A ground-state bootstrap for a spin-½ chain with XXZ, ZXX, X and Z terms

Each site n ∈ ℤ has a spin ½, with Pauli matrices Xₙ, Yₙ, Zₙ, and

H = Σₙ [−XₙXₙ₊₁Zₙ₊₂ − ZₙXₙ₊₁Xₙ₊₂ − Xₙ + 2 Zₙ].

Without a trial state, bound ⟨Xₙ⟩ and the energy per site, e, in every translation-invariant ground state.

Bounds are rounded outwards (lower ones down, upper ones up). Widths and percentages come from the printed bounds.

A ground state is stationary and no local operator A can lower its energy, so ⟨[H, A]⟩ = 0 and ⟨A†[H, A]⟩ ≥ 0. Here

[H, Xₙ] = 2i(2Yₙ − Xₙ₋₂Xₙ₋₁Yₙ − YₙXₙ₊₁Xₙ₊₂),
[H, Yₙ] = 2i(−2Xₙ − Zₙ + Xₙ₋₂Xₙ₋₁Xₙ − Zₙ₋₂Xₙ₋₁Zₙ − Xₙ₋₁ZₙZₙ₊₁ − Zₙ₋₁ZₙXₙ₊₁ + XₙXₙ₊₁Xₙ₊₂ − ZₙXₙ₊₁Zₙ₊₂),
[H, Zₙ] = 2i(Yₙ + Zₙ₋₂Xₙ₋₁Yₙ + Xₙ₋₁YₙZₙ₊₁ + Zₙ₋₁YₙXₙ₊₁ + YₙXₙ₊₁Zₙ₊₂).

A semidefinite program over locally translation-invariant density matrices on four spins gives only ⟨Xₙ⟩ ≥ −1. Each line adds one equation, or the real part of one inequality, rescaled and with its strings translated to the origin. It was picked for its gain and brevity, from up to 12 violated ones tried at that step. Its value at the previous optimum and the program's new bound follow.
- A = 3Z₁Y₂ + iZ₁Z₂: ⟨20X₁ − 18Z₁ − 6X₁X₂ − 6X₁Z₂ − 6Z₁X₃ + 11X₁X₂Z₃ + 29Z₁X₂X₃ − 6Z₁X₂X₃X₄⟩ ≥ 6 (was −26.00), and now ⟨Xₙ⟩ ≥ −0.778.
- A = X₁Z₂ − iY₁Z₂: ⟨3X₁ − 4Z₁ + 2X₁X₂ + 2Z₁X₂ + 6X₁X₂Z₃ + 2Z₁X₂X₃ + 2Z₁X₂X₃Z₄⟩ ≥ 4 (was 1.33), and now ⟨Xₙ⟩ ≥ −0.418.
- A = Y₁: ⟨2X₁ + Z₁ − 2X₁X₂X₃ + X₁Z₂Z₃ + 2Z₁X₂Z₃ + Z₁Z₂X₃⟩ = 0 (was −0.90), and now ⟨Xₙ⟩ ≥ −0.404.
- A = Z₁X₂ − iZ₁Y₂ + Z₁Z₂: ⟨7X₁ − 5Z₁ − 2Z₁X₃ + 4X₁X₂Z₃ + X₁Z₂Z₃ + 8Z₁X₂X₃ − Z₁Z₂X₃ − 2Z₁X₂X₃X₄ + 2Z₁X₂X₃Z₄⟩ ≥ 6 (was 4.64), and now ⟨Xₙ⟩ ≥ −0.394.

Starting afresh from e ≤ 2.501:
- A = X₁Y₂ − iY₁Y₂: ⟨3X₁ − 8Z₁ + 2X₁X₂ + 2Z₁X₂ − 4Z₁Z₂ + 6X₁X₂Z₃ + 4Z₁X₂X₃ + 2Z₁X₂X₃Z₄ + 2Z₁Z₂X₃X₄⟩ ≥ 4 (was −15.98), and now e ≤ 0.247.
- A = X₂ − iY₂ + iZ₁Y₂: ⟨3X₁ − 2Z₁ + 2X₁X₂ − 2Z₁X₂ + 4Z₁Z₂ + 5X₁X₂Z₃ + 7Z₁X₂X₃ − 2Z₁X₃X₄ − 2Z₁X₂X₃Z₄ − 2Z₁Z₂X₃X₄⟩ ≥ 4 (was −4.77), and now e ≤ 0.009.
- A = X₁X₂ − 2Y₁Y₂: ⟨4X₁ − 18Z₁ + 5X₁X₂Z₃ + 5Z₁X₂X₃ + 2X₁X₂Z₄ + 2Z₁X₃X₄⟩ ≥ 0 (was −2.23), and now e ≤ −0.119.
No short condition was found that clearly improves ⟨Xₙ⟩ ≤ 1.

The state may be averaged over complex conjugation and over the Pauli strings that commute with H, which settles many equations. With the remaining ones that fit the window (for single strings A within it), and the inequalities of all A on k adjacent spins, the bounds are as follows. Widths are those of e, relative to the estimate |e| ≈ 2.44747 from the trial state below.

spins | k | equations | ⟨Xₙ⟩ | e | width / |e| | time
3 | 1 | 1 | −0.907 to 1 | −2.688 to 0.763 | 141% | 0.06 s
4 | 2 | 5 | −0.052 to 1 | −2.501 to −0.999 | 61% | 0.1 s
5 | 3 | 22 | 0.082 to 0.174 | −2.44963 to −2.306 | 5.9% | 2 s
6 | 3 | 94 | 0.090 to 0.108 | −2.448 to −2.408 | 1.6% | 30 s

A matrix-product state of bond dimension 32 has ⟨Xₙ⟩ = 0.0916 and proves e ≤ −2.44747. On five spins:

conditions | ⟨Xₙ⟩
equations only | −1 to 1
equations, k = 1 | −0.494 to 1
equations, k = 2 | 0.048 to 1
equations, k = 3 | 0.082 to 0.174
e ≤ −2.44747 only | 0.074 to 0.121
equations, k = 3, e ≤ −2.44747 | 0.089 to 0.102

The interval from commutators, of width 0.092, is 2.0 times wider than the one from the trial energy, of width 0.047. On five spins positivity alone gives e ≥ −2.44966, and commutators raise that to −2.44963, closing about 1% of its gap to −2.44747. Without a trial state, the best bounds are 0.090 ≤ ⟨Xₙ⟩ ≤ 0.108 and −2.448 ≤ e ≤ −2.408. They come from the first table's row for six spins. The programs' certificates are not printed.